Quantum Max Cut on a graph with 7 vertices and 12 edges

On 7 qubits, hᵢⱼ = (1 − SWAPᵢⱼ)/2 projects on a singlet. Bound the top eigenvalue λ of Σ hᵢⱼ over the 12 edges 1–2, 1–4, 2–3, 2–4, 2–6, 3–4, 3–6, 4–5, 4–6, 5–6, 5–7, 6–7.

Bounds are rounded outwards (lower ones down, upper ones up). Percentages come from the printed bounds, and the share of λ that the matching achieves is rounded down.

Any state's score bounds λ from below. A maximum cut, {1,3,5,6} | {2,4,7}, misses 2–4, 3–6, 5–6, and scores 9/2 as a product state. Singlets on the matching 2–6, 3–4, 5–7 leave 1/4 on the other edges, and score 3 + 9/4 = 5.25.

From above, a star of d edges has Σh ≤ (d+1)/2, so the positive parts of 2⟨h⟩ − 1 form a fractional matching. Its dual, yᵢ + yⱼ ≥ 1 with y = 1/2 on every vertex, gives λ ≤ (12 + 3.5)/2 = 7.75.

Squares of Hermitian operators are nonnegative, and expand by h² = h and {hᵢⱼ, hᵢₖ} = (hᵢⱼ + hᵢₖ − hⱼₖ)/2.
  (4 − 2(h₁₂ + h₂₃ + h₂₆) − h₂₄)² = 16 − 7(h₁₂ + h₂₃ + h₂₆) − 4h₂₄ − 2(h₁₃ + h₁₆ + h₃₆) − (h₁₄ + h₃₄ + h₄₆), weight 20
  (10 − 2h₁₄ − h₂₄ − 4(h₃₄ + h₄₆) − 6h₄₅)² = 100 − 21h₁₄ − 11h₂₄ − 38(h₃₄ + h₄₆) − 51h₄₅ − h₁₂ − 4(h₁₃ + h₁₆) − 6h₁₅ − 2(h₂₃ + h₂₆) − 3h₂₅ − 12(h₃₅ + h₅₆) − 8h₃₆, weight 6
  (3 − 2(h₁₂ + h₁₄ + h₂₄))² = 9 − 6(h₁₂ + h₁₄ + h₂₄), weight 28
  (3 − 2(h₂₃ + h₂₆ + h₃₆))² = 9 − 6(h₂₃ + h₂₆ + h₃₆), weight 27
  (3 − 2(h₃₄ + h₃₆ + h₄₆))² = 9 − 6(h₃₄ + h₃₆ + h₄₆), weight 11
  (3 − 2(h₅₆ + h₅₇ + h₆₇))² = 9 − 6(h₅₆ + h₅₇ + h₆₇), weight 52
The weighted sum is ≥ 0, with constant 20×16 + 6×100 + 28×9 + 27×9 + 11×9 + 52×9 = 1982. Dropping non-edges, each coefficient of −h should reach 314:
  1–2: 20×7 + 6×1 + 28×6 = 314
  1–4: 20×1 + 6×21 + 28×6 = 314
  2–3: 20×7 + 6×2 + 27×6 = 314
  2–4: 20×4 + 6×11 + 28×6 = 314
  2–6: 20×7 + 6×2 + 27×6 = 314
  3–4: 20×1 + 6×38 + 11×6 = 314
  3–6: 20×2 + 6×8 + 27×6 + 11×6 = 316
  4–5: 6×51 = 306, short by 8
  4–6: 20×1 + 6×38 + 11×6 = 314
  5–6: 6×12 + 52×6 = 384
  5–7: 52×6 = 312, short by 2
  6–7: 52×6 = 312, short by 2
Since h ≤ 1, λ ≤ (1982 + 12)/314 < 6.3504.

Diagonalization certifies 5.96720 ≤ λ ≤ 5.96721. Measured from the lower end, the stars are 30% off and these squares 6.4%. At level k of a hierarchy, a semidefinite program finds the best sum of squares of degree-k polynomials in Paulis or swaps:
  Pauli level 1 (21 moments): λ ≤ 7.6092, 28% off
  swap level 1 (126 moments): λ ≤ 6.0343, 1.1% off
  Pauli level 2 (126 moments): λ ≤ 5.9919, 0.41% off
  swap level 2 (231 moments, 1 s): λ ≤ 5.96721, <0.001% off

Uncertified ⟨h⟩ at swap level 1 (in brackets, the top eigenstate): 0.78 (0.73) on 1–2, 0.54 (0.56) on 1–4, 0.55 (0.66) on 2–3, 0.10 (0.06) on 2–4, 0.52 (0.53) on 2–6, 0.52 (0.52) on 3–4, 0.32 (0.13) on 3–6, 0.72 (0.69) on 4–5, 0.49 (0.58) on 4–6, 0.10 (0.05) on 5–6, 0.63 (0.67) on 5–7, 0.77 (0.77) on 6–7. The relaxation puts 7.556 on the 21 pairs within {1…7}, where a total spin ≥ 1/2 allows (7 − 1)(7 + 3)/8 = 7.5. That constraint alone gives 6.0299, closing 7% of the gap.

Total spin 7/2 scores 0. For each lower total spin S, the top eigenvalue, and its bound from swap level 1 with ⟨hS²⟩ = S(S+1)⟨h⟩ imposed:
  S = 5/2, irrep [6,1], dimension 7 − 1 = 6: 3.130; bound 3.131
  S = 3/2, irrep [5,2], dimension 21 − 7 = 14: 5.125; bound 5.160
  S = 1/2, irrep [4,3], dimension 35 − 21 = 14: 5.967; bound 6.017
Only S = 1/2 has a bound reaching λ.

By the printed squares alone, the matching achieves 5.25/6.3504 ≥ 82.6% of λ.